Two-mode Rabi model with a Kerr term: can a converged truncation be trusted?

A doublet (σz = ±1, σ₊ = σ₋† = |↑⟩⟨↓|) couples to untruncated oscillators a and b. In units of a's quantum,
H = a†a + b†b + 10σz + 0.001a†²a² + 1.04(ab + a†b†)(σ₊ + σ₋).
Among the states that H connects to |1,0,↓⟩ (one quantum in a, none in b), the lowest level seems to settle when a few are kept. Is that plateau the sector's ground energy?

Bounds are rounded outwards (lower ones down, upper ones up). Gaps and percentages come from the printed numbers, and the percentage for the plateau is rounded up.

abσ₊ annihilates |1,0,↓⟩, and a†b†σ₊ and a†b†σ₋ alternately generate |1,0,↓⟩, |2,1,↑⟩, |3,2,↓⟩, |4,3,↑⟩, |5,4,↓⟩, …. In this chain d(n) = ⟨n|H|n⟩ and β(n) = ⟨n−1|H|n⟩², counting sites from 0.
|2j+1,2j,↓⟩: d(2j) = (2j+1) + 2j − 10 + 0.001(2j+1)(2j) = 0.004j² + 4.002j − 9, β(2j) = 1.0816(2j+1)(2j).
|2j+2,2j+1,↑⟩: d(2j+1) = (2j+2) + (2j+1) + 10 + 0.001(2j+2)(2j+1) = 0.004j² + 4.006j + 13.002, β(2j+1) = 1.0816(2j+2)(2j+1).
Thus d = −9, 13.002, −4.994, 17.012, −0.98, 21.03, 3.042, 25.056, … and β = 0, 2.1632, 6.4896, 12.9792, 21.632, 32.448, 45.4272, 60.5696, ….

Cut after sites 1, 2, 3, 4, 6 and 8, the chain gives the upper bounds −9.0978828, −9.1053732, −9.1064903, −9.1066384, −9.1066690 and −9.1066701.

Further along, a flat wave of alternating sign has about this energy:
n | (d(n) + d(n+1))/2 | β(n+1) | β(n+2) | mean d minus both √β
2 | 6.009 | 12.9792 | 21.632 | −2.24
4 | 10.025 | 32.448 | 45.4272 | −2.41
10 | 22.121 | 142.7712 | 168.7296 | −2.82
20 | 42.441 | 499.6992 | 547.2896 | −3.31
40 | 83.681 | 1862.5152 | 1953.3696 | −3.67
100 | 212.201 | 11142.6432 | 11363.2896 | 0.0435
200 | 442.401 | 43915.1232 | 44352.0896 | 22.2
400 | 962.801 | 174356.0832 | 175225.6896 | 127

For any weight q > 0, a link can lower the energy by at most qψ(n)² + (β/q)ψ(n−1)², by a completed square. So H ≥ diag R, with R(n) = d(n) − q(n) − β(n+1)/q(n+1) and q(0) = 0. The weights q(2j) = 1.04(2j+1) and q(2j+1) = 1.04(2j+2) give, for n ≥ 1,
R(2j) = 0.004j² + 4.002j − 9 − 1.04(2j+1) − 1.04(2j+1) = 0.004j² − 0.158j − 11.08,
R(2j+1) = 0.004j² + 4.006j + 13.002 − 1.04(2j+2) − 1.04(2j+2) = 0.004j² − 0.154j + 8.842.
So the lowest energy is E ≥ R(40) = −12.64.

Now keep up to 99 sites exact. Positive Schur pivots on those sites prove each lower bound. With S = d(0) − E ≈ 0.107:
last site kept | lower (pivots) | upper (chain cut there) | gap/S | time
12 | −12.64 (tail) | −9.10 | 33 | 5 ms
24 | −12.64 (tail) | −9.10 | 33 | 5 ms
39 | −12.64 (tail) | −9.10 | 33 | 7 ms
57 | −12.30 (tail) | −9.10 | 30 | 10 ms
77 | −11.16 (tail) | −9.10 | 19 | 9 ms
98 | −9.1066702357 | −9.1066702356 | 9.3e-10 | 10 ms
(tail): set by the least R further out.

So the plateau is the lowest level, to within 0.0002% of S. The last trial state peaks on site 0, |1,0,↓⟩, with ⟨a†a⟩ ≈ 1.01, ⟨b†b⟩ ≈ 0.0109 and ⟨σz⟩ ≈ −0.989 (uncertified). The first bound is short by 3302% of S.